Ising model on the ABC-stacked kagome lattice, with J₁, J₂, J₃, W and h

The infinite ABC-stacked kagome lattice has sites (3,0,0), (1,1,0), (0,1,1), repeated with periods (2,0,1), (0,2,−1) and (−2,2,1), with metric R² = x² + xy + y² + 4z². Each site has a spin σ = ±1, and H = Σ J σᵢσⱼ + Σ W σᵢσⱼσₖ − Σ h σᵢ, counting each pair once, with couplings labelled by symmetry class. W acts on every image of the equilateral triangle (2,−1,0), (3,0,0), (1,1,0) (2/3 per site).

class | R² | example | pairs per site
1 | 3 | (3,0,0) to (1,1,0) | 2
2 | 5 | (1,1,0) to (0,1,1) | 2
3 | 8 | (−2,1,0) to (0,1,1) | 2

Bound the ground-state energy per site, E₀, for (J₁, J₂, J₃, W, h) = (3, 1, 1, −2, 15), (8, 3, 2, 1, 1) and (−6, 2, 1, −2, 2).

With spatial averages M = ⟨σ⟩, C = ⟨σᵢσⱼ⟩ and T = ⟨σᵢσⱼσₖ⟩, the energy per site is E = 2J₁C₁ + 2J₂C₂ + 2J₃C₃ + (2/3)WT − hM. An inequality that holds in every state of a small cluster can be averaged over all the cluster's symmetry images. That makes it a linear constraint on these moments in any configuration, periodic or not. Below, a, b, c, … are the values on a cluster's sites, in order, and brackets give the classes of their pairs. Each step adds a constraint that the last optimum violates, and minimizes E again. The steps were picked from a wider search, with the final certificate known.

For (3, 1, 1, −2, 15), E = −15M + 6C₁ + 2C₂ + 2C₃ − (4/3)T. Term by term, E ≥ −79/3 at the moments (M, C₁, C₂, C₃, T) = (1, −1, −1, −1, 1).
On the pair a (3,0,0), b (1,1,0) [in class 1], L₁ = ⟨(1−a)(1−b)⟩ = 1 − 2M + C₁ ≥ 0. It was −2 at the last optimum; now linear programming gives E ≥ −43/3 at (1, 1, −1, −1, 1).
On (−2,1,0), (0,1,1) [in class 3], L₂ = ⟨(1−a)(1−b)⟩ = 1 − 2M + C₃ ≥ 0. It was −2; now E ≥ −34/3 at (0, −1, −1, −1, 1).
On the triangle a (1,1,0), b (0,1,1), c (1,2,1) [bc in class 1; ab, ac in 2], ⟨(a+b+c)²⟩ = 3 + 2C₁ + 4C₂ ≥ 1, as the sum is odd, so L₃ = 1 + C₁ + 2C₂ ≥ 0. It was −2; now E ≥ −31/3 at (1, 1, −1, 1, 1).
On (1,1,0), (0,1,1) [in class 2], L₄ = ⟨(1−a)(1−b)⟩ = 1 − 2M + C₂ ≥ 0. It was −2; now E ≥ −29/3 at (1/3, −1/3, −1/3, −1/3, 1).
On (2,−1,0), (3,0,0), (1,1,0) [all pairs in class 1; abc in T], L₅ = ⟨(1−a)(1−b)(1−c)⟩ = 1 − 3M + 3C₁ − T ≥ 0. It was −2; now E ≥ −7 at (1/3, −1/3, −1/3, −1/3, −1).
On the rectangle a (2,−1,0), b (1,1,0), c (1,−1,1), d (0,1,1) [ab, cd in 1; ac, bd in 2; ad, bc in 3], ⟨(a+b+c+d−1)²⟩ = 5 − 8M + 4C₁ + 4C₂ + 4C₃ ≥ 1, so L₆ = 1 − 2M + C₁ + C₂ + C₃ ≥ 0. It was −2/3; now E ≥ −41/6 at (1/2, 0, 0, 0, −1/2).
The certificate is E + 41/6 = (7/4)L₁ + (7/4)L₂ + (7/4)L₄ + (4/3)L₅ + (1/4)L₆, in which no term is negative. From above, a search of periodic cells suggests σ = −1 only at (1,−2,0), (1,1,0), (3,−2,1), (−1,3,1), (2,3,1), (2,1,2), with periods (4,0,2), (0,4,−2), (−4,4,2) (24-site cell). Per cell 24 of 48, 24 of 48 and 24 of 48 pairs are antiparallel, which matches the optimum, so E₀ = −41/6.
Relative to the ordering energy (a uniformly random configuration’s energy minus this one’s), 41/6, the gap went 285%, 110%, 66%, 51%, 41%, 2.4%, 0, and dropping one constraint reopens it to 12% (L₁), 51% (L₂), 51% (L₄), 29% (L₅) or 2.4% (L₆). For general couplings the multipliers are (4J₁ − 4J₂ − 4J₃ + 6W + h)/4 on L₁, (4J₃ + h − 4J₁ − 4J₂ − 2W)/4 on L₂, (4J₂ + h − 4J₁ − 4J₃ − 2W)/4 on L₄, −2W/3 on L₅ and (4J₁ + 4J₂ + 4J₃ + 2W − h)/4 on L₆. Varying h alone, the proof holds for 8 ≤ h ≤ 16. Below 8 the structure is beaten by σ = −1 only where y + z ≡ 0 mod 2 (6-site cell), with moments (0, −1/3, 1/3, −1, 0). Above 16 it is beaten by σ = +1 everywhere, with moments (1, 1, 1, 1, 1).

For (8, 3, 2, 1, 1), E = −M + 16C₁ + 6C₂ + 4C₃ + (2/3)T. With L₁ to L₆, E ≥ −121/6 at (−1/2, −1, 0, −1, −1).
On (2,−1,0), (3,0,0), (1,1,0) [all pairs in class 1], (a+b+c)² ≥ 1 gives L₇ = 1 + 3C₁ ≥ 0. It was −2; now E ≥ −35/3 at (−1/3, −1/3, −1/3, −1, −1).
On (2,−1,0), (1,1,0), (0,1,1) [ab in 1; bc in 2; ac in 3], (a+b+c)² ≥ 1 gives L₈ = 1 + C₁ + C₂ + C₃ ≥ 0. It was −2/3; now E ≥ −28/3 at (0, −1/3, −1/3, −1/3, −1).
On the sites of L₅, L₉ = ⟨(1+a)(1+b)(1+c)⟩ = 1 + 3M + 3C₁ + T ≥ 0. It was −1; now E ≥ −26/3 at (0, −1/3, −1/3, −1/3, 0).
The certificate is E + 26/3 = L₃ + (3/2)L₆ + 3L₇ + (5/2)L₈ + (2/3)L₉. Take σ = −1 only at (1,1,0), (−1,0,1), (0,1,1), (3,1,1), (1,0,2), (0,1,4), with periods (4,−2,0), (0,2,2), (2,4,−1) (12-site cell). Per cell 16 of 24, 16 of 24 and 16 of 24 pairs are antiparallel, which matches the optimum, so E₀ = −26/3.
Relative to the ordering energy, 26/3, the gap went 133%, 35%, 7.7%, 0, and dropping one constraint reopens it to 15% (L₃), 12% (L₆), 19% (L₈) or 7.7% (L₉). Dropping just L₇ costs nothing. As C₃ = −1/3 − (1/2)L₃ − (1/6)L₇ + L₈, any configuration within ε of E₀ has −1/3 − (1/2)ε ≤ C₃ ≤ −1/3 + (2/5)ε.

For (−6, 2, 1, −2, 2), E = −2M − 12C₁ + 4C₂ + 2C₃ − (4/3)T. With L₁ to L₉, E ≥ −58/3 at (0, 1, −1, −1, 1).
On (2,−1,0), (3,0,0), (1,1,0), add these lines, whose means follow the arrows:
  a + b + c → 3M
  −(ab + ac + bc) → −3C₁
  −3abc → −3T
Over 2³ states the least sum is −3, so L₁₀ = 1 + M − C₁ − T ≥ 0. It was −1; now E ≥ −18 at (0, 1, −1, −1, 0).
The certificate is E + 18 = (5/3)L₂ + (4/3)L₁₀ + (32/3)(1 − C₁) + 4(1 + C₂) + (1/3)(1 + C₃). Take σ = −1 only where z ≡ 0 mod 2 (6-site cell). Per cell 0 of 12, 12 of 12 and 12 of 12 pairs are antiparallel, which matches the optimum, so E₀ = −18.
Relative to the ordering energy, 18, the gap went 7.4%, 0, and dropping one constraint reopens it to 7.4% (L₁₀). Dropping just L₂ costs nothing. For general couplings the multipliers are (3h − 2W)/6 on L₂, −2W/3 on L₁₀, (2W − 6J₁)/3 on (1 − C₁), 2J₂ on (1 + C₂) and (12J₃ + 2W − 3h)/6 on (1 + C₃). Varying h alone, the proof holds for −4/3 ≤ h ≤ 8/3.

The searches whose results were kept took 0.6 s.